The 4dπ level of ClNa²⁷⁺ at R = 0.3 bohr

An electron in ℝ³ has H = −½Δ − 17/r_A − 11/r_B in atomic units, with A and B fixed 0.3 apart. In ξ = (r_A+r_B)/0.3 and η = (r_B−r_A)/0.3, 4dπ has axial angular momentum m = 1, one node in ξ and one node in η. We enclose the 4dπ eigenvalue E.

Bounds are rounded outwards (lower ones down, upper ones up). Gaps and percentages come from the printed numbers, unless stated otherwise.

At R = 0 the level is the 4d state of charge 28, at −49/2. 3pπ and 4dπ never cross, so at large R they end at −289/18 (n = 3 on A) and −289/32 (n = 4 on A), 4dπ with parabolic numbers n₁ = 1, n₂ = 1.

With E = −(200/9)p², 2r_Ar_B(H−E) splits into
X = −∂(ξ²−1)∂ + 1/(ξ²−1) + p²(ξ²−1) − 8.4ξ on ξ > 1 and Y = −∂(1−η²)∂ + 1/(1−η²) + p²(1−η²) − 1.8η on |η| < 1.
Let α be X's second eigenvalue, and β Y's second. Both grow with p, and they cancel at the p of 4dπ. So any p and λ with α ≥ λ ≥ −β prove E ≥ −(200/9)p², and the reverse inequalities prove the reverse.

For a lower bound take p = 1.06 and λ = −6.65, and put ν = 8.4/2p = 210/53 and x = 2.12(ξ−1). Expand in Laguerre functions, f = √x e^(−x/2) Σ cₖLₖ⁽¹⁾(x), whose squared norms go as the binomials C(k+1,1). X is the diagonal 4.24(k+1) − ν(ν−1) − 8.4, plus D†D with D = x d/dx + x/2 − 157/53, minus 1.06/(x+4.24). D†D is a sum of squares that link neighbouring k. The last term is −1/4 plus more squares, since f²x/(x+4.24) is the minimum of (f−d)² + xd²/4.24 over a second series d with coefficients dₖ. Dropping the squares that reach k ≥ 3 can only lower X + 6.65. It leaves a diagonal tail ≥ 3.22 and this form, exact in the proof and rounded here:
−9.497c₀² − 10.51c₁² − 3.052c₂² + (2.462c₀ + 2c₁)² + 2(1.462c₁ + 3c₂)² + 0.25(c₀ − d₀)² + 0.5(c₁ − d₁)² + 0.75(c₂ − d₂)² + 0.1179(d₀ − d₁)² + 0.3538(d₁ − d₂)².
Gaussian elimination, here and below on the exact form, gives the pivots 0.368 (d₀), −3.35 (c₀), 0.936 (d₁), 5.08 (c₁), 0.959 (d₂), 0.431 (c₂). Each negative one counts an eigenvalue under λ, and with one negative pivot, α ≥ −6.65.

On series Σ (2l+1)uₗPₗ⁽¹⁾(η) of associated Legendre functions, Y − 6.65 has the form Σ C(l+1,2)[(2l+1)(l²+l−8.45)uₗ² + 1.8(l+2)(uₗ−uₗ₊₁)² + 1.1236(l+2)(l+3)(uₗ−uₗ₊₂)²/(2l+3)]. Dropping the squares that reach l ≥ 6 leaves a tail ≥ 33.55 and this symmetric 5×5 band matrix:
l | diagonal | to l+1 | to l+2 | pivot
1 | −11.25 | −5.4 | −2.697 | −11.3
2 | −0.1191 | −21.6 | −9.631 | 2.47
3 | 249.9 | −54 | −22.47 | 83.7
4 | 1211 | −108 | – | 962
5 | 3686 | – | – | 3659
With one negative pivot, β ≥ 6.65 and E ≥ −(200/9)(1.06)² ≥ −24.97.

For an upper bound keep every square, but set the coefficients with k ≥ 3 or l ≥ 6 to zero, which can only raise α and β. At p = 1.05, λ = −6.7 and ν = 4, X + 6.7 gives
−9.75c₀² − 11.1c₁² − 4.05c₂² + (2.5c₀ + 2c₁)² + 2(1.5c₁ + 3c₂)² + 3(0.5c₂)² + 0.25(c₀ − d₀)² + 0.5(c₁ − d₁)² + 0.75(c₂ − d₂)² + 0.1190(d₀ − d₁)² + 0.3571(d₁ − d₂)² + 0.7143d₂²,
with pivots 0.369 (d₀), −3.42 (c₀), 0.940 (d₁), 4.80 (c₁), 1.67 (d₂), −1.46 (c₂), so α < −6.7. Y − 6.7 gives Σ C(l+1,2)[(2l+1)(l²+l−8.5)uₗ² + 1.8(l+2)(uₗ−uₗ₊₁)² + 1.1025(l+2)(l+3)(uₗ−uₗ₊₂)²/(2l+3)]:
l | diagonal | to l+1 | to l+2 | pivot
1 | −11.45 | −5.4 | −2.646 | −11.5
2 | −1.05 | −21.6 | −9.45 | 1.50
3 | 247.3 | −54 | −22.05 | −29.0
4 | 1249 | −108 | – | 2338
5 | 3938 | – | – | 3954
With 2 negative pivots, β < 6.7 and E < −24.50.

Keeping N Laguerre and L Legendre terms, and tuning p, gives these bounds on E. The spreads are the distances between the two bounds on α, and on β, at the true p.
N | L | α spread | β spread | lower | upper | gap/(−E) | time
0 | 0 | – | – | −41.2 | none | – | 6 ms
3 | 3 | 0.05 | 0.6 | −26.2 | −24.7 | 6.0% | 7 ms
3 | 5 | 0.05 | 0.0004 | −24.829 | −24.730 | 0.40% | 8 ms
4 | 5 | 0.0007 | 0.0004 | −24.8019 | −24.7997 | 0.0089% | 7 ms
5 | 7 | 4×10⁻⁵ | 3×10⁻⁸ | −24.800677 | −24.800600 | 0.00031% | 7 ms
6 | 7 | 4×10⁻⁶ | 3×10⁻⁸ | −24.8006501 | −24.8006425 | 3.1×10⁻⁵% | 9 ms
8 | 7 | 8×10⁻⁸ | 3×10⁻⁸ | −24.80064709 | −24.80064686 | 9.3×10⁻⁷% | 8 ms
The first row, with no squares, solves 8p + 4.2/p − 17.64/p² = 4.45. With long cuts but one whole group of squares omitted, the bound is −33.8 without D†D (36% too low), −29.0 without 1.8(1−η) (17% too low), −26.3 without p²(1−η²) (6.0% too low) and −25.00 without the differences of the dₖ (0.80% too low).

Uncertified, the eigenfunctions of X and Y for 4dπ have ⟨ξ⟩ = 2.852, ⟨ξ²⟩ = 11.32, ⟨η⟩ = −0.055 and ⟨η²⟩ = 0.419. So ⟨1/r_A⟩ = (20/3)(2.852 − 0.055)/(11.32 − 0.419) = 1.71, ⟨1/r_B⟩ = (20/3)(2.852 + 0.055)/(11.32 − 0.419) = 1.78. Their unrounded values give ⟨−½Δ⟩ = 23.8 and, by the virial theorem, dE/dR = 3.3.

Going through the components of 4d, cuts that reach a gap of 0.01% before rounding give:
level | ξ, η nodes | p | N | L | E
4dσ | 1, 2 | 1.1 | 5 | 6 | [−29.248, −29.245]
4dπ | 1, 1 | 1.1 | 4 | 5 | [−24.802, −24.799]
4dδ | 1, 0 | 1.0 | 4 | 4 | [−22.166, −22.165]
This proves 4dσ < 4dπ < 4dδ.